Torsional levels of acetone oxime

Let φ be the C–N–O–H dihedral angle of acetone oxime (SMILES CC(C)=NO). In cm⁻¹, on 2π-periodic functions,

H = −F d²/dφ² + V, F = 20.3, V = 1859 + 1052 cos φ − 827 cos 2φ + 8 cos 3φ + 28 cos 4φ.

V was fitted to MP2/def2-TZVP energies along a relaxed scan (rms error 6 cm⁻¹), and F to the inverse reduced moment of inertia; the rounded numbers define H. Let E₀ < E₁ < … be the levels whose states are even in φ. Bound the ground level E₀ and the spacings above it, and find what they prove about the shape of acetone oxime. All claims are about this model, not about experiment.

Bounds, including derived ones, the tabulated min U and any figure marked "at least", are rounded outwards (lower ones down, upper ones up). Percentages come from the printed numbers.

Between 0° and 180°, V peaks at 74° (2856.7). The well at 0° has V = 2120.00 and V″ = 1736.0, so its harmonic quantum is √(2·20.3·1736.0) = 265.48 and its harmonic ground level 2252.74. The well at 180° has V = 0.00 and V″ = 3984.0, so its harmonic quantum is √(2·20.3·3984.0) = 402.18 and its harmonic ground level 201.09.

For any S(φ), Barta's inequality with exp S gives E₀ ≥ min U, where U = V − 20.3(S″ + S′²). A cosine series S makes U a polynomial in cos φ, whose minimum is checked by Sturm's theorem.

S = −9.74 cos φ gives U ≈ 896.09 + 854.28 cos φ + 135.91 cos 2φ + 8.00 cos 3φ + 28.00 cos 4φ, with the minimum 196.88 at 167°.

S = −11.152 cos φ − 0.345 cos 2φ gives a U with the minima 198.329 at 106° and 198.281 at 167°.

S = −10.849339 cos φ − 0.202148 cos 2φ + 0.0296746 cos 3φ gives a U with the minima 198.40505 at 150° and 198.40502 at 170°.

cosines in S | best min U found | distance to the upper bound 198.406578, relative to the zero-point energy 198 | time
1 | 196.8 | 0.81% | 80 ms
2 | 198.28 | 0.064% | 100 ms
3 | 198.4050 | 0.00080% | 200 ms
4 | 198.406525 | 2.7×10⁻⁵% | 300 ms

Excited levels need another argument. Keep cos mφ for m ≤ M. Within the omitted waves H ≥ 20.3m², and only the first 4 of them couple back, so a finite matrix bounds every level from below. That floor passes E₃ only from m ≈ √(2249/20.3) = 10.5. The upper ends are Ritz values, and the results after this table use M = 20. Rows that would repeat the one above are left out.

M | E₀ | E₃ | time
8 | [198.03, 198.72] | [1937, 2249] | 9 ms
12 | [198.40652, 198.40669] | [2248.69641, 2248.69676] | 10 ms
16 | [198.406577, 198.406578] | [2248.696649, 2248.696650] | 10 ms

In this table Barta's bound with 4 cosines is passed at M = 16. The lowest harmonic level, 201.09, is too high by at least 2.6.

With E₁ in [967.4853, 967.4854], the spacing E₁ − E₀ is 769.07 to 769.08. The same truncation works in the other sector, where the bounds are subtracted before rounding. Among sin mφ, the lowest level is 390.92 to 390.93 above E₀. E₀ is about 2658.3 below the lowest peak, at 74°.

Which levels belong to the well at 0°? A Ritz vector's residual, over the certified distance to the neighbouring levels, bounds the error in any probability (Davis–Kahan), here by 4×10⁻⁶. The weights from 0° to 74°, with its symmetric images, are:

level | energy | weight
E₀ | [198.406577, 198.406578] | ≤ 0.001
E₁ | [967.4853, 967.4854] | ≤ 0.001
E₂ | [1676.4915, 1676.4916] | ≤ 0.001
E₃ | [2248.696649, 2248.696650] | ≥ 0.999

So E₃ is the first of these levels to lie mostly in that range, and it is below the well's rim, 2856.7. That conformer of acetone oxime is 2050.2 to 2050.3 cm⁻¹ above the ground level. Against the well at 180°, the minima alone would say 2120.00, and the harmonic levels 2051.65.

Gaps and ratios use the printed bounds unless stated. Intermediate decimals and uncertified values are each rounded from full precision.